Anticommutation bounds for the Kitaev model in a field on a 14-site fragment of the honeycomb lattice

With Pauli matrices X, Y, Z on 14 sites, H is the sum of
2XᵢXⱼ on i–j = 1–4, 2–5, 7–8, 9–11, 10–12
YᵢYⱼ on i–j = 1–2, 4–7, 5–6, 8–10, 11–13, 12–14
3ZᵢZⱼ on i–j = 3–4, 5–8, 7–9, 11–12
−2Zᵢ on every site
Bound its lowest eigenvalue E₀.

Bounds, including those on the stars' eigenvalues, are rounded outwards (lower ones down, upper ones up). Percentages come from the printed bounds.

The 29 terms alone give E₀ ≥ −19×2 − 6×1 − 4×3 = −56. If strings P anticommute in pairs, (Σ cP)² = Σ c². Split H into such groups, and add up their minima:
  2X₁X₄ + Y₄Y₇ + 3Z₃Z₄ ≥ −√14
  2X₂X₅ + Y₅Y₆ + 3Z₅Z₈ ≥ −√14
  2X₇X₈ + 3Z₇Z₉ ≥ −√13
  2X₉X₁₁ + Y₁₁Y₁₃ + 3Z₁₁Z₁₂ ≥ −√14
  2X₁₀X₁₂ + Y₁₂Y₁₄ − 2Z₁₂ ≥ −3
  Y₁Y₂ − 2Z₂ ≥ −√5
  Y₈Y₁₀ − 2Z₈ ≥ −√5
  the 11 terms left, one by one, ≥ −22
So E₀ ≥ −3×√14 − √13 − 3 − 2×√5 − 11×2 ≥ −44.303.

Halving some terms between two groups does better:
  X₁X₄ + 0.5Y₁Y₂ − 2Z₁ ≥ −√5.25
  X₁X₄ + 0.5Y₄Y₇ + 3Z₃Z₄ ≥ −√10.25
  X₂X₅ + 0.5Y₅Y₆ + 3Z₅Z₈ ≥ −√10.25
  X₂X₅ + 0.5Y₅Y₆ − 2Z₅ ≥ −√5.25
  X₇X₈ + 0.5Y₄Y₇ + 3Z₇Z₉ ≥ −√10.25
  X₇X₈ + 0.5Y₈Y₁₀ − 2Z₈ ≥ −√5.25
  X₉X₁₁ + 0.5Y₁₁Y₁₃ + 3Z₁₁Z₁₂ ≥ −√10.25
  X₉X₁₁ + 0.5Y₁₁Y₁₃ − 2Z₁₁ ≥ −√5.25
  X₁₀X₁₂ + 0.5Y₈Y₁₀ − 2Z₁₀ ≥ −√5.25
  X₁₀X₁₂ + 0.5Y₁₂Y₁₄ − 2Z₁₂ ≥ −√5.25
  0.5Y₁Y₂ − 2Z₂ ≥ −√4.25
  0.5Y₁₂Y₁₄ − 2Z₁₄ ≥ −√4.25
  the 6 terms left, one by one, ≥ −12
So E₀ ≥ −6×√5.25 − 4×√10.25 − 2×√4.25 − 6×2 ≥ −42.678.

Or split H into stars, each with the field on a site and half of each of its bonds. Their lowest eigenvalues are at least −2.292 for {1,2,10}, −3.5 for {3}, −3.675 for {4,5,7,8,11,12}, −2.062 for {6,13,14} and −3.641 for {9}, so E₀ ≥ −42.253.

From above, take a stabilizer state with Z₁ = Z₂ = Z₃ = Z₆ = Z₇ = Z₈ = Z₁₀ = Z₁₁ = Z₁₃ = Z₁₄ = +1 and Z₃Z₄ = Z₅Z₈ = Z₇Z₉ = Z₁₁Z₁₂ = −1. Then Z₄ = Z₃Z₄·Z₃ = −1 (frustrated), Z₅ = Z₅Z₈·Z₈ = −1 (frustrated), Z₉ = Z₇Z₉·Z₇ = −1 (frustrated) and Z₁₂ = Z₁₁Z₁₂·Z₁₁ = −1 (frustrated). The other 11 terms average 0, as each anticommutes with one of these (X₁X₄ with Z₁, X₂X₅ with Z₂, X₇X₈ with Z₇, X₉X₁₁ with Z₁₁, X₁₀X₁₂ with Z₁₀, Y₁Y₂ with Z₁, Y₄Y₇ with Z₇, Y₅Y₆ with Z₆, …). So E₀ ≤ −4×3 − 10×2 + 4×2 = −24.

A Lanczos vector on 16,384 states certifies E₀ ≤ −27.42868. Relative to that upper bound, the groups are 56% off, the stars 54% and the stabilizer state 13%. A moment bound minimizes ⟨H⟩ requiring only ⟨O†O⟩ ≥ 0, for O in the span of 1 and:
  the 42 single Paulis (201 moments after symmetry): E₀ ≥ −34.945, 27% off
  the 29 terms, knowing only which anticommute (Lovász): E₀ ≥ −42.055, 53% off
  the terms, with their true products (379 moments, 0.1 s): E₀ ≥ −28.981, 5.7% off
  + all strings on a site or bond (2094 moments, 3 s): E₀ ≥ −27.824, 1.4% off
  + products of touching terms (2618 moments, 7 s): E₀ ≥ −27.595, 0.61% off

Uncertified means of each type of term:
term | Lovász | last relaxation | a ground state
XX | −0.295 | −0.541 | −0.524
YY | −0.173 | −0.246 | −0.227
ZZ | −0.946 | −0.609 | −0.628
Z | 0.954 | 0.478 | 0.475